Moment bounds for ions of spin 1/2 and 1 joined by two ligands at 80°

The cluster has seven orbitals and 11 electrons, with model parameters in eV:
- ion A: orbital d₁ at ε = −1; U = 5
- ligands L and M: orbitals x and y at ε = −6; U = 4, J = 1.2
- ion B: orbitals d₁ and d₂ at ε = −4.4; U = 5, J = 0.8
Each atom has Σ εᵢnᵢ + U Σ nᵢ↑nᵢ↓, plus Kanamori's (U − 5J/2)nᵢnⱼ − 2J Sᵢ·Sⱼ + J(c†ᵢ↑c†ᵢ↓cⱼ↓cⱼ↑ + h.c.) for each pair of its orbitals. The hopping −t Σσ (c†ᵢσ cⱼσ + h.c.) has t = 0.96 for A(d₁)–L(x) and A(d₁)–M(x); t = −0.96 for B(d₁)–L(x) and B(d₁)–M(x); t = 1.15 for A(d₁)–L(y), B(d₁)–L(y), A(d₁)–M(y) and B(d₁)–M(y).

E(S) is this finite model's lowest energy with total spin S, measured from −31.2 eV, the rounded minimum without hopping. Do high-degree operators on single atoms or bilinears between atoms give the better lower bound?

Bounds are rounded outwards (lower ones down, upper ones up). Gaps and percentages come from the printed numbers, and those marked ≤ are rounded up.

Writing n(s) for n electrons with spin s, the interacting atoms have these lowest energies at and near their fillings:
- A: 0(0) at 0; 1(1/2) at −1; 2(0) at 3
- L and M: 2(0) at −9.2; 2(1) at −11.6; 3(1/2) at −12; 4(0) at −12
- B: 1(1/2) at −4.4; 2(0) at −4.6; 2(1) at −6.2; 3(1/2) at −2.2

Without hopping, a lowest state has 1(1/2) on A, 4(0) on L, 4(0) on M and 2(1) on B, at −1 − 12 − 12 − 6.2. With it, numerical eigenvectors give E(1/2) ≤ −1.82267 and E(3/2) ≤ −1.81578. For certified lower bounds we minimize ⟨H⟩ over symmetric moments that make ⟨X†Y⟩ positive semidefinite for X and Y in one list for the whole cluster, in a state annihilated by Σnᵢ − 11, by the total Sᶻ − S and S⁺, and by operators that lead to an impossible sector. The list always has 1, c, c† and the bilinears within each atom.

One route adds the bilinears between atoms, which gives the D, Q and G conditions. The other makes each interacting atom's density matrix positive, and adds the spin-½ parts of its cubic operators c†cc and quintic ones c†c†ccc, with adjoints, in which just one orbital, a hopping one, appears an odd number of times. For example, with L's orbitals numbered in order, the commutator of c₁↑ with that atom's energy is −6c₁↑ + 4n₁↓c₁↑ + 0.4n₂↑c₁↑ + 1.6n₂↓c₁↑ − 1.2S⁻₂c₁↓ + 1.2c†₁↓c₂↓c₂↑. Spin dressing adds Sᶻc↑ + S⁻c↓, with an ion's spin and another atom's hopping electron.

constraints | moments for each S | seconds | E(1/2) ≥ | E(3/2) ≥ | gap/|E(1/2)|
atomic density matrices | 179, 179 | 0.3 | −2.457 | −1.8204 | 35%
those + cubic | 433, 433 | 1.4 | −2.055 | −1.81581 | 13%
those + cubic + quintic | 937, 937 | 5.5 | −2.025 | −1.81581 | 11%
DQG | 595, 595 | 1.8 | −1.82268 | −1.81579 | ≤0.01%
DQG + atomic density matrices | 607, 607 | 4.9 | −1.82268 | −1.81579 | ≤0.01%
both routes | 1271, 1271 | 24 | −1.82268 | −1.81579 | ≤0.01%
both + spin dressing | 1621, 1621 | 43 | −1.82268 | −1.81579 | ≤0.01%

For the doublet, which hopping takes down to −1.82 eV, DQG ends within 0.01 meV, while the atomic route leaves 202.33 meV. The trial states put the quartet 6.89 meV above the doublet, and the table proves at least 6.88 meV. These are some uncertified optimal moments for S = 1/2, each rounded on its own, where a hop is Σσ (c†c + h.c.).

mean of | first row | with cubic | DQG | last row | trial state, symmetrized
electrons in A(d₁) | 1.000 | 1.072 | 1.153 | 1.153 | 1.153
electrons in L(x) | 1.949 | 1.920 | 1.946 | 1.946 | 1.946
electrons in L(y) | 1.778 | 1.869 | 1.900 | 1.900 | 1.900
electrons in B(d₁) | 1.000 | 1.088 | 1.155 | 1.155 | 1.155
electrons in B(d₂) | 1.546 | 1.262 | 1.000 | 1.000 | 1.000
spin squared on A | 0.750 | 0.694 | 0.633 | 0.633 | 0.633
spin squared on B | 1.317 | 1.551 | 1.804 | 1.804 | 1.804
hop A(d₁)–L(x) | 0.213 | 0.373 | 0.283 | 0.283 | 0.283
hop A(d₁)–L(y) | 0.831 | 0.527 | 0.435 | 0.435 | 0.435
hop L(x)–B(d₁) | −0.213 | −0.354 | −0.282 | −0.282 | −0.282
hop L(y)–B(d₁) | 0.831 | 0.505 | 0.434 | 0.434 | 0.434
spin product of A and B | −0.543 | −0.622 | −0.776 | −0.776 | −0.776

Scaling every hopping changes the comparison as follows, leaving out S = 3/2 (within 1 meV throughout).

S | factor | E(S) ≤ | with cubic | gap | DQG | gap
1/2 | 0.25 | −0.13776 | −0.1393 | 1.1% | −0.13777 | ≤0.01%
1/2 | 0.5 | −0.52511 | −0.5477 | 4.3% | −0.52512 | ≤0.01%
1/2 | 2 | −6.60278 | −6.813 | 3.2% | −6.60288 | ≤0.01%
1/2 | 4 | −18.73786 | −18.845 | 0.57% | −18.73789 | ≤0.01%